Antiferromagnetic spin-1 bosons on the chain at filling 1

Each site of the infinite chain holds any number of spin-1 bosons, with Cartesian components a, b, c, total number n and total spin S. A site has 2 neighbours.
H = −Σ_⟨ij⟩ K_ij + Σ u_i, with K_ij = a_i†a_j + b_i†b_j + c_i†c_j + h.c. and u = 5n(n − 1) + ½(S² − 2n).
Bound e, the lowest energy per site at mean density ⟨n⟩ = 1.

Bounds and percentage ranges are rounded outwards (lower ends down, upper ends up). Gaps and other percentages come from the printed numbers.

Anderson's bound writes H as a sum of overlapping cluster Hamiltonians h, each at least its lowest level. A chemical potential handles the density: replacing u by v = u − 0.4n shifts e by −0.4. Each h conserves N = Σ n, so small N can be diagonalized (levels at or near the minimum are rounded down, to certified floors). For the tail of large N, h is bounded by a sum of one-site floors, since ±K_ij ≤ n_i + n_j, and S² ≥ 0 gives u ≥ −6n + 5n².
A bond has h = −K₁₂ + ½(v₁ + v₂). For N = 0…2 the lowest levels are 0, −1.2, −1.2285. For whole n the floor is 2.5n² − 4.2n ≥ 3n − 4.7 on each end, so h ≥ 3N − 9.4, which is at least −0.4 from N = 3 on. So e ≥ 0.4 − 1.2285 ≥ −0.829.

Trial states bound e from above. The best Gutzwiller product of one-site states that was found has probabilities P(0), P(1), … ≈ 0.050, 0.901, 0.049, <0.001, … with a condensate amplitude of 0.51. From its unrounded amplitudes, on-site energy 0.465 and hopping −0.514 give e ≤ −0.049. Products of clusters of 2 sites, holding 1/2 of the bonds, give −0.236. A pair gas starts from n = 1 everywhere, each site in its lowest state, with energy 0. Exciting a bond to the normalized first-order correction to its two sites costs Δ = 792/83, with matrix element τ = 1.976. Let ψ be the square root of a distribution that excites disjoint bonds with weight y² each, y = 0.19. As ψ ≥ 0 and no off-diagonal element of H is positive, other hops can be dropped, and a bond that is excited with probability w adds at most w(Δ − 2τ/y). The monomer–dimer recursion gives w ≥ 0.03260. With 1 bond per site that adds at most −0.367, so e ≤ −0.367. Matrix-product states of bond dimension 2, 4 and 8 give −0.228, −0.405 and −0.413.

In the table, a cluster's bonds first have equal weights within a class, each with its share of its ends. Then each u, n and bond gets its own weight. The chemical potential is optimized for every entry. Sectors up to the listed N are certified one by one, on symmetric states, which hold the lowest level by Perron–Frobenius. A star is all the bonds at one site. Gaps from the reweighted bounds to −0.413 are relative to T = 0.811, the size of the hopping energy in the matrix-product state.
clusters | sites | N ≤ | states in the largest sector | e ≥ (equal) | e ≥ (reweighted) | gap | seconds
bonds | 2 | 11 | 2184 | −0.829 | −0.829 | 51% | 0.2
stars | 3 | 6 | 1561 | −0.571 | −0.538 | 15% | 0.2
4 consecutive sites | 4 | 9 | 83980 | −0.530 | −0.476 | 7.8% | 24

Once averaged over the lattice's symmetries, a state has the same ⟨n⟩, ⟨u⟩ and ⟨K⟩ throughout each class, and reweighting exploits that. The optimum of the equally weighted 4 consecutive sites has these uncertified averages:
part | averages | its best share of the class's u or K
α: 2 sites of degree 1 | ⟨n⟩ = 1.00, ⟨u⟩ = 0.38 | 0.08
β: 2 sites of degree 2 | ⟨n⟩ = 1.00, ⟨u⟩ = 0.54 | 0.92
2 bonds α–β | ⟨K⟩ = 1.11 | 0.50
1 bond β–β | ⟨K⟩ = 0.82 | 0.50
After reweighting, ⟨u⟩ = 0.50 on sites and ⟨K⟩ = 0.97 on bonds. Leaving the weights of n, of u or of the bonds unoptimized gives −0.500, −0.519 or −0.511. With all weights free, also making equivalent sites agree on every P(n) up to n = 4 gives −0.475. At the reweighted optimum (−0.476) the 4-site cluster has N = 4, and P(n) ≈ 0.056, 0.888, 0.056, <0.001, … on a site of degree 2, against 0.043, 0.914, 0.043, <0.001, … in the matrix-product state. Thus −0.475 ≤ e ≤ −0.413, and the Gutzwiller bound is too high by 44% to 53% of T.

With the hopping scaled by s, using reweighted stars:
s | e ≥ | Gutzwiller e ≤
1/4 | −0.031 | 0.000
1/2 | −0.129 | 0.000
3/4 | −0.299 | 0.000
5/4 | −0.833 | −0.234
3/2 | −1.172 | −0.500
2 | −1.940 | −1.162
As e is concave in s, the true hopping energy at s = 1 is at least (−1.172 + 0.413)/0.5 = −1.518 and at most (−0.413 + 0.129)/0.5 = −0.568.